Four electrons in a tilted box with a barrier, in one dimension

Four electrons (ħ = m = 1) move in the continuum between hard walls at x = ±4, in the potential v(x) = 0.05x + 4χ[0.75, 1.25], where χ is 1 on its interval and 0 elsewhere. They have the softened Coulomb repulsion w(r) = 1/√(r² + 1). E is the lowest singlet, and E′ the lowest triplet.

Bounds, including those on w, one-electron levels and Onsager's cost, are rounded outwards (lower ones down, upper ones up). Tabulated gaps and the percentage recovered come from the printed numbers.

The lowest one-electron levels are:
orbital | free wavenumber | energy to first order in v | certified at least
1 | (1/8)π | 0.077 + 0.426 | 0.111
2 | (1/4)π | 0.308 + 0.250 | 0.589
3 | (3/8)π | 0.694 + 0.083 | 0.712
4 | (1/2)π | 1.234 + 0.475 | 1.579
5 | (5/8)π | 1.928 + 0.100 | 2.137
Dropping w gives E ≥ 2 × 0.111 + 2 × 0.589 = 1.400, and w ≥ w(8) ≥ 0.124 for each of six pairs raises that to 2.144.

Onsager: w is positive definite, so the four electrons with countercharges 1, 1.1, 0.8 and 0.8 at −2.5, −1.25, 1.75 and 2.75 have energy ≥ 0, self-terms included. In place of their repulsion, v gains w(|x + 2.5|) + 1.1w(|x + 1.25|) + 0.8w(|x − 1.75|) + 0.8w(|x − 2.75|), at a cost of ½(4 + 1² + 1.1² + 0.8² + 0.8²)w(0) + 0.64w(1) + 1.1w(1.25) + 0.88w(3) + 0.88w(4) + 0.8w(4.25) + 0.8w(5.25) ≤ 5.710. The new levels give E ≥ 2 × 2.099 + 2 × 2.416 − 5.710 = 3.320, recovering 75% of w's effect (about 2.56).

A preliminary trial state gives E ≤ 3.96. Bazley's inequality w ≥ P[P(w + c)⁻¹P]⁻¹P − c holds for any projection P and shift c > 0. If P keeps the orbital products with energy under the cutoff 3.96 + 6c, all others stay at or above 3.96, and a finite matrix gives the bound. Projected singly, the pairs in the orbitals (1,1,2,2), even or odd under exchange, would trade means for harmonic means:
pair | number | ⟨w⟩ | 1/⟨1/(w + 0.3)⟩ − 0.3
(1,1) even | 1 | 0.718 | 0.669
(1,2) odd | 3 | 0.367 − 0.045 ≈ 0.322 | 0.296
(1,2) even | 1 | 0.367 + 0.045 ≈ 0.412 | 0.343
(2,2) even | 1 | 0.603 | 0.499
First order is about 1.400 + 0.718 + 3 × 0.322 + 0.412 + 0.603 ≈ 4.099. The cutoff 5.76 keeps 64 singlets and gives 3.952. The best trial state's main configurations in the first eight orbitals have these uncertified weights.
orbitals | energy | in that matrix's lowest state | in the best trial state
(1,1,2,2) | 2 × 0.111 + 2 × 0.589 = 1.400 | 0.8284 | 0.8299
(1,1,2,3) | 2 × 0.111 + 0.589 + 0.712 = 1.523 | 0.1100 | 0.1084
(1,2,2,3) | 0.111 + 2 × 0.589 + 0.712 = 2.001 | 0.0362 | 0.0357
(2,2,3,3) | 2 × 0.589 + 2 × 0.712 = 2.602 | 0.0060 | 0.0062
(1,2,2,4) | 0.111 + 2 × 0.589 + 1.579 = 2.868 | 0.0049 | 0.0049
(1,1,2,5) | 2 × 0.111 + 0.589 + 2.137 = 2.948 | 0.0029 | 0.0028
(1,2,3,3) | 0.111 + 0.589 + 2 × 0.712 = 2.124 | 0.0028 | 0.0027
all others | – | 0.0088 | 0.0094

Rayleigh–Ritz gives upper bounds, and gaps are relative to w's effect, 2.56.
c | cutoff | states | lower | upper | gap | time
0.3 | 5.76 | 64 | 3.9529 | 3.9593 | 0.25% | 70 ms
0.7 | 8.16 | 161 | 3.9570 | 3.9584 | 0.055% | 0.11 s
1.5 | 12.96 | 465 | 3.95792 | 3.95818 | 0.010% | 0.27 s
3 | 21.96 | 1534 | 3.95801 | 3.95817 | 0.0063% | 2.8 s
So 3.95801 ≤ E ≤ 3.95817. Even without w, the enclosures of the orbital energies would leave a gap of 0.00017. The trial state has ⟨Σw⟩ ≈ 2.48 and largest natural occupations 1.982, 1.975, 0.035, 0.006.

The same method encloses the other states.
state | bound without w | main orbitals and weight | lower | upper | minus E
lowest triplet | 1.523 | (1,1,2,3), 95% | 4.12442 | 4.12457 | [0.16625, 0.16656]
lowest quintet | 2.991 | (1,2,3,4), 97% | 5.33483 | 5.33507 | [1.37666, 1.37706]
The ratio of the quintet's excitation energy to the triplet's lies in [8.265, 8.284].

Other repulsions give:
w | E | E′ − E
0.1/√(r² + 1) | [1.66909, 1.66926] | [0.12182, 0.12211]
0.25/√(r² + 1) | [2.06077, 2.06095] | [0.12658, 0.12688]
0.5/√(r² + 1) | [2.70240, 2.70258] | [0.13862, 0.13896]
1.5/√(r² + 1) | [5.18585, 5.18614] | [0.19234, 0.19312]